A donor with three different masses

The masses along x, y and z are 1, 1.25 and 4. In effective atomic units H = ½p_x² + 0.4p_y² + 0.125p_z² − 1/r. Enclose E, the lowest level with odd parity under x → −x, even parity under y → −y and odd parity under z → −z, in the 3D continuum.

Bounds are rounded outwards (lower ones down, upper ones up), and each ε up to which W ≥ 0 is proved is rounded down. Gaps and percentages come from the printed numbers.

Lowering every inverse mass to 0.25 leaves a Coulomb level with n = 3, so E ≥ −1/(2·0.25·3²) ≥ −0.22223. The kinetic energy contains 0.125(p_x² + p_y² + p_z²), 0.275(p_x² + p_y²) and 0.1p_x². Each can take part of the charge, as a Coulomb problem in 3, 2 and 1 dimensions with n ≥ 3, 3/2 and 1. Shares in the ratio 2.25 : 1.2375 : 0.2 give E ≥ −1/7.375 ≥ −0.13560. From above, the trial function r² e^(−λr) with nℓ, abs(m) = 3d, 1 has ⟨H⟩ = 0.325λ² − (1/3)λ, and λ = 0.51 gives E ≤ −0.08546.

To prove E ≥ ε, show that H − ε has no negative eigenvalue. For a share t of the kinetic energy, write H − ε = [t(p² + λ²)/2 − 1/r] + W. The bracket is diagonal in the Sturmians, which are Coulomb functions with the common exponent λ and ⟨1/r⟩ = 1. Its entries are tλn − 1, with n = radial nodes + ℓ + 1, so only the first few are negative. W is a sum of squares ‖Xψ‖². Projecting each Xψ on a few Sturmians can only lower it, and leaves a finite matrix (Bazley–Fox).

Take t = 0.25, λ = 0.92 and ε = −0.10581, so that W = 0.375p_x² + 0.275p_y² + 0.00001. Drop the last term, which is positive. Let c₁ to c₈ be ψ's coefficients on (nℓ, abs(m)) = (3d, 1), (4d, 1), (5d, 1), (5g, 3), (5g, 1), (6d, 1), (6g, 3), (6g, 1). The bracket is nonnegative on all others, and on these it gives
  −0.31c₁² − 0.08c₂² + 0.15c₃² + 0.15c₄² + 0.15c₅² + 0.38c₆² + 0.38c₇² + 0.38c₈².
Projected on n ≤ 5, the term in p_x² adds
  0.4370(c₁ + (17√6/114)c₂ − 0.1149c₃ − (25√2/76)c₄ + 0.5275c₅ − (2√14/133)c₆ − (5√5/76)c₇ + 0.1668c₈)²
  + 0.4630(c₂ + (9√14/119)c₃ + (√3/102)c₄ − (√21/238)c₅ − (4√21/119)c₆ − (5√30/68)c₇ + 0.4567c₈)²
  + 0.3131(c₃ + (√42/108)c₄ − (√6/36)c₅ + (√6/4)c₆ + (√105/54)c₇ − (√15/18)c₈)²
  + 0.1917(c₄ + (√10/10)c₇)²
  + 0.1917(c₅ + (√10/10)c₈)²
  + 0.1725(c₆)²
  + 0.1725(c₇)²
  + 0.1725(c₈)².
The term in p_y² adds
  0.1054(c₁ + (2√6/15)c₂ − (√21/21)c₃ + √2 c₄ + (√14/7)c₅ − (√14/35)c₆ + (√5/5)c₇ + (√35/35)c₈)²
  + 0.1012(c₂ − (√21/14)c₆ + (√30/4)c₇ + (√210/28)c₈)².
The sum has the diagonal 0.232, 0.554, 0.511, 0.648, 0.495, 0.694, 0.878, 0.725. Eliminating c₈ down to c₁ gives the pivots 0.725, 0.877, 0.681, 0.478, 0.619, 0.459, 0.375, 0.011. With no negative pivots, E ≥ −0.10581.

Now every square is projected on n ≤ N + 1 and ℓ ≤ max ℓ + 1. The upper bound is Rayleigh–Ritz's on n ≤ N, with its own λ, and both are checked in interval arithmetic.
N | max ℓ | functions | λ | t | lower | upper | gap/binding | seconds, given λ
3 | 2 | 1 | 0.9 | 0.25 | −0.108 | −0.085 | 0.24 | 0.04
4 | 3 | 2 | 0.8 | 0.24 | −0.1044 | −0.085 | 0.20 | 0.04
5 | 4 | 5 | 0.85 | 0.25 | −0.0968 | −0.0939 | 0.030 | 0.05
7 | 6 | 14 | 0.85 | 0.25 | −0.09565 | −0.09528 | 0.0039 | 0.04
9 | 8 | 30 | 1 | 0.19 | −0.095541 | −0.095499 | 4.4e-4 | 0.05
12 | 11 | 70 | 1 | 0.19 | −0.0955255 | −0.0955202 | 5.5e-5 | 0.07
16 | 12 | 154 | 1.2 | 0.13 | −0.09552343 | −0.09552309 | 3.6e-6 | 0.1
22 | 14 | 336 | 1.2 | 0.13 | −0.095523289 | −0.095523265 | 2.5e-7 | 0.3
The binding energy obeys 0.095523265 ≤ −E ≤ 0.095523289, and relative gaps use its lower end. The earlier lower bounds fall short of the best upper one by 133% (heaviest mass), 42% (split charge) and 11% (the worked projection).

At N = 12 and ε = −0.0955255, W = 0.405p_x² + 0.305p_y² + 0.03p_z² + 0.0005255. Without the term in p_x², the bound is −0.21; without p_y², the bound is −0.115; without p_z², the bound is −0.1036.

Keeping only the lowest angular momenta, at N = 12 and the same λ, with t searched afresh:
max ℓ | its weight in ψ at N = 22 (uncertified) | lower | upper
2 | 0.8769 | −0.106 | −0.085
4 | 0.1120 | −0.0967 | −0.0941
6 | 0.0102 | −0.095618 | −0.09536
8 | 8.4e-4 | −0.0955324 | −0.095506

At N = 12 and λ = 1, a small t leaves more Sturmians with tλn < 1, and a large t makes W ≥ 0 fail sooner:
t | 1/(tλ) | W ≥ 0 is proved up to ε = | lower
0.02 | 50.0 | −0.01000 | none found
0.05 | 20.0 | −0.02500 | none found
0.1 | 10.0 | −0.05000 | −0.0955266
0.19 | 5.26 | −0.09500 | −0.0955255
0.22 | 4.55 | −0.11000 | −0.1101

The best Ritz function's moments (uncertified), with the first trial's in brackets, are ⟨1/r⟩ ≈ 0.191 (0.170), ⟨x²⟩ ≈ 25.8 (23.1), ⟨y²⟩ ≈ 7.43 (7.69), ⟨z²⟩ ≈ 10.7 (23.1), ⟨p_x²⟩ ≈ 0.101 (0.111), ⟨p_y²⟩ ≈ 0.0388 (0.0372) and ⟨p_z²⟩ ≈ 0.234 (0.111).

Other levels, bounded the same way:
sector | level | lower | upper | level − E ≥ | ≤
even in x, even in y, even in z | 1 | −0.812996 | −0.812908 | −0.717473 | −0.717384
even in x, even in y, odd in z | 1 | −0.279484 | −0.279479 | −0.183961 | −0.183955
even in x, odd in y, even in z | 1 | −0.180998 | −0.180996 | −0.085475 | −0.085472

Varying the mass along z:
mass along z | binding at least | at most
1.2 | 0.061903 | 0.061904
2.8 | 0.085154 | 0.085163
4 | 0.095523 | 0.095524
5.6 | 0.105407 | 0.105411